Is there a complete gap above band 1 of a hexagonal lattice with plane group p6?

An atom in the infinite continuum has H = −∇² + V with

V = −1.5 [cos x + cos y + cos(x − y)] − 0.6 [cos 2x + cos 2y + cos(2x − 2y)] + 0.8 [cos(3x − 2y) + cos(2x + y) + cos(x − 3y)].

The coordinates are the phases bᵢ·r of the cell's reciprocal basis, so ∇² = ∂x² + ∂x∂y + ∂y², with energies in units of ħ²b₁²/2m. Reciprocal vectors G = (h, j) have integer entries, and |G|² = h² + hj + j². Bound Δ = min E₂(k) − max E₁(k), over the whole Brillouin zone of the primitive cell.

Bounds are rounded outwards (lower ones down, upper ones up), and squared distances are rounded up. Percentages and bounds on Δ come from the printed numbers, unless marked “before rounding” or “by slope”.

Term by term V ≥ −(1.5×3 + 0.6×3 + 0.8×3) = −8.7, and subdividing the cell proves V ≥ v = −4.26.

Symmetry and time reversal leave 1/6 of the zone, a triangle with corners Γ = (0, 0), K′ = (2/3, −1/3) and K = (1/3, 1/3), where |k|² ≤ 1/3. Plane waves up to a cutoff give upper bounds. On the rest H(k) ≥ d(G) = (|G| − |k|max)² − 4.26. If every d exceeds −0.9, subtracting Σ V|G⟩⟨G|V/(d + 0.9) over them (Schur) gives a lower matrix, whose levels below −0.9 are lower bounds at every k. Where a coarse search puts the edges, the two matrices give:

G² up to | waves | least d | E₁ at K′ | E₂ at M = (1/2, 0)
3 | 13 | (√4 − 0.577)² − 4.26 ≈ −2.2 | ≤ −2.50, no lower bound | ≤ −0.20, no lower bound
4 | 19 | (√7 − 0.577)² − 4.26 ≈ 0.02 | [−3.75, −2.71] | [−2.75, −0.70]
13 | 55 | (√16 − 0.577)² − 4.26 ≈ 7.5 | [−2.7744, −2.7700] | [−0.9787, −0.9736]
27 | 97 | (√28 − 0.577)² − 4.26 ≈ 18.0 | [−2.77264, −2.77254] | [−0.97693, −0.97648]

With 97 waves, the symmetry points and corners show that Δ ≤ −0.97 + 2.78 = 1.81:

k | levels for V = 0 | E₁ | E₂
Γ | 0, 1 (×6) | [−2.78, −2.77] | [−0.97, −0.96]
M = (1/2, 0) | 1/4 (×2) | [−2.78, −2.77] | [−0.98, −0.97]
K′ | 1/3 (×3) | [−2.78, −2.77] | [−0.98, −0.97]

In between, use that H(k) − |k|² is affine in k. Cut the domain into six cells and freeze the lowest state of each centre. Its energy is at least E₁ and convex in k, so the corners prove E₁ ≤ −2.74:

corners | top Ritz value there
Γ, (1/3, −1/6), (1/6, 1/6) | −2.74, −2.74, −2.74
(1/6, 1/6), (1/3, −1/6), (1/3, 1/12) | −2.75, −2.74, −2.76
(1/6, 1/6), (1/3, 1/12), K | −2.75, −2.76, −2.74
(1/3, −1/6), (1/2, 0), (1/3, 1/12) | −2.74, −2.75, −2.76
(1/3, −1/6), K′, (1/2, 0) | −2.74, −2.74, −2.74
(1/3, 1/12), (1/2, 0), K | −2.76, −2.75, −2.74

For E₂, cut the domain afresh, and in each cell add to the lower matrix a large multiple of the projector on the centre's lowest state. That has rank one, so the least eigenvalue μ is still at most E₂. For any point c, μ − |k − c|² is concave in k, so its least value at the corners bounds the whole cell. With rounded entries this gives E₂ ≥ −1.04:

corners | μ there | c | squared distance to c | least difference
Γ, (1/3, −1/6), (1/6, 1/6) | −0.99, −1.00, −1.00 | (0.19, 0) | 0.04, 0.03, 0.03 | −1.03
(1/6, 1/6), (1/3, −1/6), (1/3, 1/12) | −0.99, −1.00, −0.99 | (0.26, −0.02) | 0.03, 0.02, 0.03 | −1.02
(1/6, 1/6), (1/3, 1/12), K | −0.99, −0.98, −1.01 | (0.27, 0.27) | 0.04, 0.03, 0.02 | −1.03
(1/3, −1/6), (1/2, 0), (1/3, 1/12) | −1.00, −1.00, −0.98 | (0.42, −0.08) | 0.03, 0.02, 0.03 | −1.03
(1/3, −1/6), K′, (1/2, 0) | −1.00, −1.01, −1.00 | (0.52, −0.19) | 0.04, 0.03, 0.04 | −1.04
(1/3, 1/12), (1/2, 0), K | −0.99, −0.99, −1.01 | (0.4, 0.21) | 0.03, 0.04, 0.02 | −1.03

Conversely, E₁ ≥ −2.77264 at K′ and E₂ ≤ −0.97648 at M = (1/2, 0), so Δ ≤ 1.79616. The slack is the distance to that, as a share of its size. Now bisect the worst cell repeatedly, each half keeping its parent's bound if that is better. Here the corner values and distances aren't rounded. For comparison, the last column uses only that √(E + 4.26) has slope at most 1 in k, with at least as many cells.

cells | max E₁ ≤ | min E₂ ≥ | Δ ≥ | slack | time | Δ ≥, by slope
1 + 1 | −2.66 | −1.19 | 1.47 | 18% | 10 ms | −0.23
6 + 6 | −2.742 | −1.026 | 1.716 | 4.5% | 66 ms | 0.74
24 + 24 | −2.764 | −0.988 | 1.776 | 1.1% | 0.3 s | 1.27
100 + 100 | −2.7707 | −0.9781 | 1.7926 | 0.20% | 1.1 s | 1.53
400 + 400 | −2.77212 | −0.97693 | 1.79519 | 0.054% | 4.7 s | 1.66
1600 + 400 | −2.77250 | −0.97693 | 1.79557 | 0.033% | 9.3 s | 1.73

So 1.79557 ≤ Δ ≤ 1.79616, and the gap is complete. Before rounding, the cutoff's uncertainty in the two levels behind the upper bound makes up 94% of this interval. The cells that could still hold the edges are too spread out to locate them.

The same proof at other depths gives:

V scaled by | max E₁ | min E₂ | Δ
0.25 | [−0.23, −0.22] | [0.34, 0.35] | [0.56, 0.58]
0.5 | [−1.00, −0.99] | [0.17, 0.18] | [1.16, 1.18]
0.75 | [−1.87, −1.85] | [−0.32, −0.31] | [1.53, 1.56]
1 | [−2.77264, −2.77250] | [−0.97693, −0.97648] | [1.79557, 1.79616]